Temple and Lehmann bounds for the field of an exponential charge in the p wave

In the continuum in three dimensions, H = −½∇² + V(r) in atomic units, with V(r) = −1/r + (1/r + 0.02)e^(−0.04r). Bound the lowest level E with ℓ = 1, using N-term polynomials in r times r² e^(−0.07r) or in r² times r² e^(−0.0009r²) as reduced radial functions. Errors are relative to the binding energy.

Bounds are rounded outwards (lower ones down, upper ones up), and Temple's parameter ρ is rounded down. Errors and the gap come from the printed numbers.

Temple's bound, E ≥ ⟨H⟩ − σ²/(ρ − ⟨H⟩) with σ² = ⟨H²⟩ − ⟨H⟩², follows from (H − E)(H − ρ) ≥ 0. It needs a ρ above ⟨H⟩ and no higher than the rest of this sector's spectrum. Interval arithmetic shows V + 1/r² ≥ −0.0075979 + 0.000205155/sinh²(0.015r) − 0.01165343625 sech²(0.015r). That Pöschl–Teller potential, a constant plus ½[α²s(s − 1)/sinh²(αr) − α²b(b + 1) sech²(αr)] with α = 0.015, s = 1.94 and b = 9.69, adds ½[−α²(b − s − 2n)²] to that constant for n nodes. It therefore has its second level at −0.0075979 + ½[−(0.015·5.75)²] ≈ −0.011317, so take ρ = −0.0114. For reference, node counting gives −0.0142875853 < E < −0.0142875852. The tables give the N-term Ritz upper bound, that state's variance and Temple bound, and Lehmann's lower bound. Brackets give errors from the middle of the node count's interval.

For u = r² e^(−0.07r), Hu/u = −0.86/r − 0.00245 + e^(−0.04r)/r + 0.02e^(−0.04r). ⟨1/r⟩ = 7/200 = 0.035, ⟨e^(−0.04r)/r⟩ = 16807/1312200 ≈ 0.01280826 and ⟨e^(−0.04r)⟩ = 16807/59049 ≈ 0.2846280, so ⟨H⟩ ≈ −0.01404918. The square is 0.7396/r² + 0.004214/r + 0.0000060025 − 1.72e^(−0.04r)/r² − 0.0393e^(−0.04r)/r − 0.000098e^(−0.04r) + e^(−0.08r)/r² + 0.04e^(−0.08r)/r + 0.0004e^(−0.08r), so ⟨H²⟩ ≈ 0.0012080133 + 0.0001474900 + 0.0000060025 − 0.0013218125 − 0.0005033647 − 0.0000278935 + 0.0004209116 + 0.0002295881 + 0.0000417433 ≈ 0.000200678 and σ² ≈ 3.299×10⁻⁶. Temple subtracts (3.299×10⁻⁶)/0.002649 ≈ 0.001245.
With u normalized and ru added, the matrices of 1, H and H² are S ≈ [[1, 35.7143], [35.7143, 1530.61]], H ≈ [[−0.0140492, −0.504745], [−0.504745, −20.7871]] and G ≈ [[0.000200678, 0.00713428], [0.00713428, 0.28545]]. From the unrounded entries, Ritz's equation is λ² + 0.0244517λ + 0.000146111 ≈ 0. Lehmann's bound, the best Temple bound in the span, is the root below ρ of det(G − ρH − λ(H − ρS)), here λ² + 0.00840593λ − 0.0000867972 ≈ 0.
N | Ritz | its σ² | its Temple bound | Lehmann
1 | −0.01404 (1.7%) | 3.30×10⁻⁶ | −0.0153 (7.1%) | −0.0153 (7.1%)
2 | −0.014058 (1.6%) | 2.62×10⁻⁶ | −0.01505 (5.3%) | −0.01443 (1.0%)
3 | −0.01424998 (0.26%) | 2.652×10⁻⁷ | −0.014344 (0.39%) | −0.014315 (0.19%)
4 | −0.0142798 (0.054%) | 3.02×10⁻⁷ | −0.014385 (0.68%) | −0.014315 (0.19%)
6 | −0.01428579 (0.013%) | 3.13×10⁻⁸ | −0.0142967 (0.064%) | −0.0142903 (0.019%)
8 | −0.01428745 (0.00095%) | 1.06×10⁻⁸ | −0.0142912 (0.025%) | −0.0142887 (0.0078%)
At N = 8 (0.1 s), the Ritz state's innermost 1% of probability carries 84% of σ², and its outermost 1% carries 2%.

For u = r² e^(−0.0009r²), Hu/u = −1/r + 0.0045 − 0.00000162r² + e^(−0.04r)/r + 0.02e^(−0.04r). ⟨1/r⟩ = √2/(25√π) ≈ 0.0319153824, ⟨r²⟩ = 12500/9 ≈ 1388.88889, ⟨e^(−0.04r)/r⟩ ≈ 0.0100445026 and ⟨e^(−0.04r)⟩ ≈ 0.267410321, so ⟨H⟩ ≈ −0.0142726734. Likewise ⟨H²⟩ ≈ 0.00020380608 and σ² ≈ 9.687×10⁻⁸. Temple subtracts (9.687×10⁻⁸)/0.002873 ≈ 0.00003372.
Adding r²u gives S ≈ [[1, 1388.89], [1388.89, 2700620]], H ≈ [[−0.0142727, −19.789], [−19.789, −36012.1]] and G ≈ [[0.000203806, 0.282276], [0.282276, 486.592]]. From the unrounded entries, Ritz's equation is λ² + 0.02538573λ + 0.0001586116 ≈ 0. Lehmann's is λ² + 0.02386316λ + 0.0001367355 ≈ 0.
N | Ritz | its σ² | its Temple bound | Lehmann
1 | −0.0142726 (0.10%) | 9.69×10⁻⁸ | −0.014307 (0.14%) | −0.014307 (0.14%)
2 | −0.014273 (0.10%) | 9.32×10⁻⁸ | −0.014306 (0.13%) | −0.014304 (0.11%)
3 | −0.01428708 (0.0035%) | 6.58×10⁻⁹ | −0.0142894 (0.013%) | −0.0142892 (0.011%)
4 | −0.01428725 (0.0023%) | 4.35×10⁻⁹ | −0.0142888 (0.0085%) | −0.0142887 (0.0078%)
6 | −0.014287566 (0.00013%) | 3.80×10⁻¹⁰ | −0.01428770 (0.00080%) | −0.01428770 (0.00080%)
8 | −0.0142875831 (0.000015%) | 6.00×10⁻¹¹ | −0.014287604 (0.00013%) | −0.014287604 (0.00013%)
At N = 8 (2.4 s), the Ritz state's innermost 1% of probability carries 32% of σ², and its outermost 1% carries 17%. The node count's ρ = −0.01128 would take Lehmann's bound to −0.014287603 (0.00012%).

With ρ = −0.0114, the tables give at best −0.014287604 ≤ E ≤ −0.0142875831, a gap of 0.00015%.